Delsarte–Yudin bounds for 16 particles on the sphere S⁵ with the flat-topped repulsion exp(−r³)

N = 16 classical particles lie on the unit sphere in ℝ⁶, and r is the chord between two. The energy E sums exp(−r³) over all 120 pairs, and E₀ is its minimum. Particles may coincide.

Bounds are rounded outwards (lower ones down, upper ones up). Gaps and the slack on the trial come from the printed bounds, and shares of the slack are rounded so that they add up.

Write exp(−r³) as f(t), with t = x·y = 1 − r²/2. The zonal polynomials of S⁵ are P₁ = t, P₂ = (6t² − 1)/5, P₃ = (8t³ − 3t)/5, P₄ = (80t⁴ − 48t² + 3)/35, P₅ = (24t⁵ − 20t³ + 3t)/7, … By the addition theorem, each structure factor S_k = 1 + (1/8) Σ_pairs P_k(t) is a sum of squares. For h = Σ c_k P_k,
E = 128 c₀ − 8 h(1) + Σ_pairs (f − h) + 8 Σ_(k≥1) c_k S_k,
so E₀ ≥ 128 c₀ − 8 h(1) if h ≤ f and c₁, c₂, … ≥ 0. Numerically f = 0.144 + 0.398 P₁ + 0.428 P₂ + 0.200 P₃ − 0.0159 P₄ − 0.0775 P₅ − 0.0492 P₆ + … The negative P₄ term rules out h = f.

Linear programs find h, and interval arithmetic proves h ≤ f. The dual optimum (uncertified) gives a particle w partners at each contact point t, and its first negative S_k shows the least degree worth trying next.
degree | t (w) with w ≥ 0.01 | f(t) | lower bound | next S_k ≤ −0.002 (k ≤ 14) | seconds
1 | −0.067 (15) | 0.044 | 5.32 | S₂ = −1.9 | 0.04
2 | −1 (1.6), 0.048 (13.4) | 0.0003, 0.072 | 7.71 | S₃ = −1.0 | 0.04
3 | −0.685 (3.2), 0.101 (11.7), 1 (0.03) | 0.002, 0.09, 1 | 8.710 | – | 0.04

The best of 300 descents has, numerically, the same distances around every particle. Its pairs lie at t = −0.800 (×16), −0.365 (×8), 0 (×64), 0.165 (×16), 0.318 (×16), where f = 0.001079, 0.01101, 0.05911, 0.1155, 0.2030 (at the unrounded t). Its S_k start 0, 0.0035, 0, 2.0, 1.2, 0.58. Its verified energy gives 8.710 ≤ E₀ ≤ 8.985. Random positions average 17.263, so the correlation energy (the amount that the upper bound saves) is 8.278. Relative to the correlation energy, the gap is 44% at degree 1, 15% at 2 and 3.3% at 3.

A short certificate is exactly
h = 0.13049 + 0.3566 P₁ + 0.3618 P₂ + 0.1511 P₃,
with h ≤ f proved on 20 subintervals. It has h(1) = 0.99999 against f(1) = 1, so E₀ ≥ 8.702. Its slack on the trial is 0.283. From unrounded values, S₂ supplies 3.6% of that. The table shares out the rest, assigning the trial's pairs to the nearest local minimum of f − h.
t | P₁, P₂, P₃ | f | h | pairs | share of slack
−0.684 | −0.684, 0.361, −0.102 | 0.00207 | 0.00198 | 24 | 20.2%
0.101 | 0.101, −0.188, −0.059 | 0.08973 | 0.08967 | 96 | 76.2%
1 | 1, 1, 1 | 1.00000 | 0.99999 | 0 | 0%

The same h gives E₀ ≥ 0.065245N² − 0.499995N for every N.
N | lower | upper
14 | 5.788 | 6.060
15 | 7.180 | 7.404
16 | 8.702 | 8.985
17 | 10.355 | 10.705
18 | 12.139 | 12.506